Slowest relaxation of a stirred mixture of 2 species

N particles react by
2A ⇌ A + B, k = 3 forward, 1 back
2A ⇌ 2B, k = 9 forward, 1 back
A + B ⇌ 2B, k = 3 forward, 1 back
at rates k·nn′/N, or k·n(n − 1)/N for like reactants. Bound the master equation's least nonzero decay rate Δ, over all compositions, as N → ∞.

All bounds are rounded outwards (lower ones down, upper ones up). The percentage width comes from the printed bounds.

Write dp/dt = −Hp/N. Detailed balance holds at A:B = 1:3, so H is similar to a sum of positive terms hᵢⱼ, one for each pair of particles. Two particles: H = [[24,−1,−2], [−6,4,−2], [−18,−3,4]] on AA,AB,BB. So a pair term has norm at most 25.798.

Upper bounds. The fractions obey a′ = −21a² − 2ab + 3b², b′ = 21a² + 2ab − 3b². Near an equilibrium, linear observables are eigenfunctions up to an error of order 1/√N, so each nonzero eigenvalue x of the linearized dynamics is at least Δ. Its matrix is minus the Jacobian. For example, by composition A:B,
1:3 has [[12,−4], [−12,4]], x(x − 16) = 0, so Δ ≤ 16.

Lower bounds. H² sums products of pair terms that coincide (≥ 0), share one particle (T) or are disjoint (R ≥ 0). If T + tR ≥ κH for n particles and some fixed t, averaging over the n-subsets of N particles gives T + tR(n − 3)/(N − 3) ≥ κH(N − 2)/(n − 2). For large N the left side is at most H², so Δ ≥ κ/(n − 2). For n = 3, κ is the least generalized eigenvalue away from the zero mode. On the class of connected states on which H acts:
AAA,AAB,ABB,BBB: H = [[72,−2,−2,0], [−18,32,−4,−6], [−54,−12,12,−6], [0,−18,−6,12]], T = [[3474,−140,−106,24], [−1260,542,−56,−78], [−2862,−168,222,−60], [648,−234,−60,114]], κ³ − 74κ² + 1376κ − 7040 = 0, κ = 8.736
So Δ ≥ 8.73.
For n = 4, t = 1, κ is the least generalized eigenvalue away from the zero mode. On the class of connected states on which H acts:
AAAA,AAAB,AABB,ABBB,BBBB: H = [[144,−3,−2,0,0], [−36,84,−6,−6,0], [−108,−27,44,−9,−12], [0,−54,−18,24,−12], [0,0,−18,−9,24]], T + R = [[17352,−564,−304,36,24], [−6768,5712,−496,−432,144], [−16416,−2232,1904,−264,−384], [3888,−3888,−528,912,−336], [1944,972,−576,−252,552]], κ = 21.03
So Δ ≥ 10.5.

Lower bounds on Δ as n grows. Knabe's version uses only the n-particle gap ε and the pair term's norm, and the other columns are κ/(n − 2):
n | largest matrix | gap ε of H ≥ | Knabe (ε − 25.798)/(n − 2) | t = 0 | t = 1 | t = 100 | seconds
3 | 4 | 16.84 | none | 8.73 | 8.73 | 8.73 | 0.01
4 | 5 | 31.65 | 2.926 | 8.91 | 10.5 | 15.84 | 0.01
5 | 6 | 49.65 | 7.95 | 9.03 | 11.8 | 15.932 | 0.01
7 | 8 | 86.52 | 12.1444 | 9.17 | 13.4 | 15.968 | 0.01
10 | 11 | 136.3 | 13.8 | 9.28 | 14.4 | 15.982 | 0.01
15 | 16 | 217 | 14.7 | 9.37 | 15.05 | 15.989 | 0.02
25 | 26 | 377.5 | 15.2 | 9.43 | 15.47 | 15.9944 | 0.02

So 15.9944 ≤ Δ ≤ 16, a width of 0.035% of the upper bound. A worst state (uncertified) at n = 25, t = 100 has mean composition 27:73%, against 25:75% for the best equilibrium above.